Electrons at fillings 1/5, 3/8 and 4/7 of the lowest Landau level, between two metal gates

Spin-polarized electrons on the infinite plane are confined to the lowest Landau level, with ν particles per flux quantum. Lengths are in magnetic lengths ℓ, and energies in e²/ℓ. Metal planes lie at distance 0.6 on both sides. The pair potential is v(r) = Σⱼ (−1)ʲ/√(r² + 1.44j²), summed over all integers j, with transform v̂(k) = 2π tanh(0.6k)/k. We bound ε, the least interaction energy per particle less the uniform mean field, in this projected model.

Bounds are rounded outwards: lower ones and their terms down, and upper ones (the trial states' energies) up. Gaps and percentages come from the printed numbers.

The guiding centres Rⱼ have a structure factor s = ⟨|Σⱼ exp(ik·Rⱼ)|²⟩/N ≥ 0, averaged over angles and without the mean density's peak. Write x = k² and [f] = ∫s f exp(−x/2) dx. A particle has on average aₘ = 2ν − 2(−1)ᵐ + [Lₘ] ≥ 0 partners of relative angular momentum m, with Laguerre's Lₘ(x). The statistics make aₘ = 0 for even m. Pairs of holes can't be negative in number either, so aₘ ≥ 8 − 4/ν for odd m. With U = v̂/(4π), ε = ε₀ + [U]/2, where ε₀ = −½∫U exp(−x/2) dx = −0.2515945, rounded down. Since s ≥ 0, any W ≤ U has [W] ≤ [U]. A certificate is a W whose moment the constraints bound from below. Interval arithmetic proves each inequality for all x > 0.

Those are the pair constraints. For three-fermion operators O, ⟨O†O + OO†⟩ ≥ 0 gives matrix conditions on the same unknowns. T2 is for a pair with odd m and a hole with angular momentum j about it, up to some m + j. Its diagonal is aₘ/4 + [ψ] ≥ 1, where ψ = 2(i!/(i + l)!) xˡ Lᵢ⁽ˡ⁾(x)² exp(−x/2), i = min(m, j) and l = |m − j|. T1 is for three particles, up to some total angular momentum, and starts with 3a₁ + a₃ ≥ 16 − 16/(3ν).

ν = 1/5.
W = 0.2704L₀ + 0.0226L₁ + 0.0036L₂ + 0.0007L₃ = 0.2973 − 0.0319x + 0.0057x²/2 − 0.0007x³/6 ≤ U

x | 0.5 | 1 | 1.8 | 4 | 7.6 | 10 | 15
U | 0.2832 | 0.2685 | 0.2485 | 0.2084 | 0.1686 | 0.1512 | 0.1266
W | 0.2820 | 0.2681 | 0.2484 | 0.2078 | 0.1683 | 0.1466 | 0.0663

So [W] = 0.5014 − 0.5946ν + 0.0226a₁ + 0.0007a₃, and ε ≥ −0.2515945 + 0.1912400 = −0.0603545.

ν = 3/8.
W = 0.2692L₀ + 0.022L₁ + 0.0032L₂ + 0.0006L₃ = 0.295 − 0.0302x + 0.005x²/2 − 0.0006x³/6 ≤ U

x | 0.5 | 1 | 2 | 2.7 | 4 | 8 | 15
U | 0.2832 | 0.2685 | 0.2441 | 0.2299 | 0.2084 | 0.1653 | 0.1266
W | 0.2805 | 0.2672 | 0.2438 | 0.2297 | 0.2078 | 0.1622 | 0.0670

So [W] ≥ 0.27941 + 0.0202a₁ + 0.0006(3a₁ + a₃ − 16/9), and ε ≥ −0.25160 + 0.13970 = −0.11190.

ν = 4/7.
W = 0.2692L₀ + 0.0219L₁ + 0.0033L₂ + 0.0006L₃ = 0.295 − 0.0303x + 0.0051x²/2 − 0.0006x³/6 ≤ U

x | 0.5 | 1 | 2 | 2.9 | 4 | 6.4 | 10 | 15
U | 0.2832 | 0.2685 | 0.2441 | 0.2263 | 0.2084 | 0.1795 | 0.1512 | 0.1266
W | 0.2805 | 0.2672 | 0.2438 | 0.2261 | 0.2082 | 0.1793 | 0.1470 | 0.0768

So [W] ≥ 0.186957 + 0.0201(a₁ − 1) + 0.0006(3a₁ + a₃ − 20/3), and ε ≥ −0.251595 + 0.093478 = −0.158117.

Upper bounds come from Hartree–Fock states. Uniform occupation gives νε₀, and each density wave adds its direct energy less its exchange. Laughlin's 1/p state has aₘ = 0 for m < p, so its energy is at most the largest that the constraints then allow. One crystal that converged poorly is left out.

State | ν = 1/5 | ν = 3/8 | ν = 4/7
uniform occupation | −0.050318 | −0.0943 | −0.14376
stripes | −0.057992 (period 4) | −0.1038 (period 3.7) | −0.15061 (period 3.7)
triangular Wigner crystal | −0.059739 | −0.1062 | −0.15203 (of holes)
Laughlin fluid | −0.059826 (1/5) | – | –
triangular crystal of 2-particle bubbles | – | −0.0995 | −0.14837 (of holes)
domains of Laughlin's 1/3 and 2/3 | – | −0.1056 | −0.15030

Optimized lower bounds follow, first from the pair constraints up to a given m, and last with one group of them left out.

Constraints | ν = 1/5 | ν = 3/8 | ν = 4/7 | Time
s ≥ 0 alone | −0.251595 | −0.2516 | −0.25160 | –
m ≤ 1 | −0.064594 | −0.1135 | −0.15900 | 0.02 s
m ≤ 3 | −0.060274 | −0.1120 | −0.15849 | 0.03 s
m ≤ 5 | −0.060010 | −0.1118 | −0.15823 | 0.03 s
m ≤ 7 | −0.059994 | −0.1118 | −0.15822 | 0.04 s
m ≤ 11 | −0.059994 | −0.1117 | −0.15818 | 0.06 s
m ≤ 15 | −0.059993 | −0.1117 | −0.15818 | 0.09 s
m ≤ 19 | −0.059992 | −0.1117 | −0.15818 | 0.08 s
pairs and T1 to 15 | −0.059992 | −0.1116 | −0.15800 | 0.1 s
pairs and T2 to 4 | −0.059992 | −0.1117 | −0.15815 | 0.1 s
pairs and T2 to 10 | −0.059991 | −0.1113 | −0.15625 | 0.6 s
pairs and T1 to 15 and T2 to 16 | −0.059986 | −0.1113 | −0.15607 | 0.9 s
m ≤ 19 without the statistics' zeros | −0.059994 | −0.1120 | −0.15837 | –
m ≤ 19 without aₘ ≥ 0 | −0.082337 | −0.1194 | −0.15818 | –
m ≤ 19 without hole pairs | – | – | −0.16092 | –

With gaps relative to the best trial state's gain over uniform occupation:
At ν = 1/5, −0.059986 ≤ ε ≤ −0.059826 (1.7%); T1 and T2 close 3.6% of the gap that pairs leave.
At ν = 3/8, −0.1113 ≤ ε ≤ −0.1062 (43%); T1 and T2 close 7.3% of the gap that pairs leave.
At ν = 4/7, −0.15607 ≤ ε ≤ −0.15203 (49%); T1 and T2 close 34% of the gap that pairs leave.

The first amplitudes at the relaxations' optima are uncertified, and 0 means under 0.0005.

m | 1 | 3 | 5 | 7
pseudopotential Vₘ | 0.0231 | 0.000958 | 0.0000852 | 0.0000111
ν = 1/5: aₘ with pair constraints | 0 | 0 | 0 | 0.84
with T1 and T2 | 0 | 0 | 0 | 2.33
ν = 3/8: aₘ with pair constraints | 0 | 1.37 | 4.64 | 0.56
with T1 and T2 | 0 | 2.38 | 2.24 | 1.17
in the best trial state | 0.46 | 1.80 | 2.13 | 1.34
ν = 4/7: aₘ with pair constraints | 1.00 | 3.17 | 3.74 | 1.00
with T1 and T2 | 1.18 | 3.32 | 2.33 | 1.60
in the best trial state | 1.55 | 2.67 | 2.55 | 1.95